Testing the correlations of five spins 1

Let Cᵢⱼ = ⟨Sᵢ·Sⱼ⟩, with ħ = 1. Does any state have these values?
  (a) C₁₂ = −0.4, C₁₃ = −0.8, C₁₄ = −0.4, C₁₅ = −0.4, C₂₃ = −0.4, C₂₄ = 0.4, C₂₅ = −0.8, C₃₄ = −0.4, C₃₅ = −0.4, C₄₅ = 0.4
  (b) C₁₂ = −1.7, C₁₃ = −0.2, C₁₄ = −0.3, C₁₅ = 0, C₂₃ = −0.1, C₂₄ = −0.5, C₂₅ = −0.3, C₃₄ = −0.4, C₃₅ = −1.3, C₄₅ = −1.3
  (c) C₁₂ = −0.1, C₁₃ = −1.4, C₁₄ = −0.1, C₁₅ = −0.1, C₂₃ = −0.2, C₂₄ = −1, C₂₅ = −0.1, C₃₄ = 0, C₃₅ = −0.9, C₄₅ = −1.6

(a) Each lies in a pair's range, [−2, 1]. The total spin S of a group fixes Σ Sᵢ·Sⱼ over its pairs at [S(S+1) − Σ s(s+1)]/2, and two groups with largest spins a ≥ b have a scalar product of at least −b(a + 1). So sums of C have floors, which the tables test on each group of sites.

For three sites, the sum over all pairs is at least (0 − 3·2)/2, at S = 0. The sum from each site in turn to the rest, such as C₁₂ + C₁₃, is at least (−1)·3.
sites | all pairs ≥ −3 | each site with the rest ≥ −3
1 2 3 | −1.6 | −1.2, −0.8, −1.2
1 2 4 | −0.4 | −0.8, 0, 0
1 2 5 | −1.6 | −0.8, −1.2, −1.2
1 3 4 | −1.6 | −1.2, −1.2, −0.8
1 3 5 | −1.6 | −1.2, −1.2, −0.8
1 4 5 | −0.4 | −0.8, 0, 0
2 3 4 | −0.4 | 0, −0.8, 0
2 3 5 | −1.6 | −1.2, −0.8, −1.2
2 4 5 | 0 | −0.4, 0.8, −0.4
3 4 5 | −0.4 | −0.8, 0, 0

For four sites, the sum over all pairs is at least (0 − 4·2)/2, at S = 0. The sum from each site in turn to the rest, such as C₁₂ + C₁₃ + C₁₄, is at least (−1)·4. The three ways of splitting them into two pairs give sums such as C₁₃ + C₁₄ + C₂₃ + C₂₄, of at least (−2)·3.
sites | all pairs ≥ −4 | each site with the rest ≥ −4 | two against two ≥ −6
1 2 3 4 | −2 | −1.6, −0.4, −1.6, −0.4 | −1.2, −1.6, −1.2
1 2 3 5 | −3.2 | −1.6, −1.6, −1.6, −1.6 | −2.4, −1.6, −2.4
1 2 4 5 | −1.2 | −1.2, −0.8, 0.4, −0.8 | −1.2, 0, −1.2
1 3 4 5 | −2 | −1.6, −1.6, −0.4, −0.4 | −1.6, −1.2, −1.2
2 3 4 5 | −1.2 | −0.8, −1.2, 0.4, −0.8 | −1.2, −1.2, 0

For five sites, the sum over all pairs is at least (0 − 5·2)/2, at S = 0. The sum from each site in turn to the rest, such as C₁₂ + C₁₃ + C₁₄ + C₁₅, is at least (−1)·5.
sites | all pairs ≥ −5 | each site with the rest ≥ −5
1 2 3 4 5 | −3.2 | −2, −1.2, −2, 0, −1.2

All pass, which alone proves nothing. They belong to the mixture of 60% (1,3)(2,5)↑₄ and 40% ↓₁↑₂↓₃↑₄↑₅, where (i,j) is a singlet and an arrow a fully polarized spin.

(b) Each lies in a pair's range, [−2, 1].

sites | all pairs ≥ −3 | each site with the rest ≥ −3
1 2 3 | −2 | −1.9, −1.8, −0.3
1 2 4 | −2.5 | −2, −2.2, −0.8
1 2 5 | −2 | −1.7, −2, −0.3
1 3 4 | −0.9 | −0.5, −0.6, −0.7
1 3 5 | −1.5 | −0.2, −1.5, −1.3
1 4 5 | −1.6 | −0.3, −1.6, −1.3
2 3 4 | −1 | −0.6, −0.5, −0.9
2 3 5 | −1.7 | −0.4, −1.4, −1.6
2 4 5 | −2.1 | −0.8, −1.8, −1.6
3 4 5 | −3 | −1.7, −1.7, −2.6

sites | all pairs ≥ −4 | each site with the rest ≥ −4 | two against two ≥ −6
1 2 3 4 | −3.2 | −2.2, −2.3, −0.7, −1.2 | −1.1, −2.5, −2.8
1 2 3 5 | −3.6 | −1.9, −2.1, −1.6, −1.6 | −0.6, −3.1, −3.5
1 2 4 5 | −4.1 | −2, −2.5, −2.1, −1.6 | −1.1, −3.5, −3.6
1 3 4 5 | −3.5 | −0.5, −1.9, −2, −2.6 | −2, −1.9, −3.1
2 3 4 5 | −3.9 | −0.9, −1.8, −2.2, −2.9 | −2.5, −2.1, −3.2

So no state has them: C₁₂ + C₁₄ + C₁₅ + C₂₄ + C₂₅ + C₄₅ = −1.7 − 0.3 − 0.5 − 0.3 − 1.3 = −4.1 is 2.5% beyond its floor.

(c) Each lies in a pair's range, [−2, 1].

sites | all pairs ≥ −3 | each site with the rest ≥ −3
1 2 3 | −1.7 | −1.5, −0.3, −1.6
1 2 4 | −1.2 | −0.2, −1.1, −1.1
1 2 5 | −0.3 | −0.2, −0.2, −0.2
1 3 4 | −1.5 | −1.5, −1.4, −0.1
1 3 5 | −2.4 | −1.5, −2.3, −1
1 4 5 | −1.8 | −0.2, −1.7, −1.7
2 3 4 | −1.2 | −1.2, −0.2, −1
2 3 5 | −1.2 | −0.3, −1.1, −1
2 4 5 | −2.7 | −1.1, −2.6, −1.7
3 4 5 | −2.5 | −0.9, −1.6, −2.5

sites | all pairs ≥ −4 | each site with the rest ≥ −4 | two against two ≥ −6
1 2 3 4 | −2.8 | −1.6, −1.3, −1.6, −1.1 | −2.7, −0.4, −2.5
1 2 3 5 | −2.8 | −1.6, −0.4, −2.5, −1.1 | −1.8, −1.3, −2.5
1 2 4 5 | −3 | −0.3, −1.2, −2.7, −1.8 | −1.3, −2.8, −1.9
1 3 4 5 | −4.1 | −1.6, −2.3, −1.7, −2.6 | −1.1, −3.1, −4
2 3 4 5 | −3.8 | −1.3, −1.1, −2.6, −2.6 | −2, −1.9, −3.7

So no state has them: C₁₃ + C₁₄ + C₁₅ + C₃₄ + C₃₅ + C₄₅ = −1.4 − 0.1 − 0.1 − 0.9 − 1.6 = −4.1 is 2.5% beyond its floor.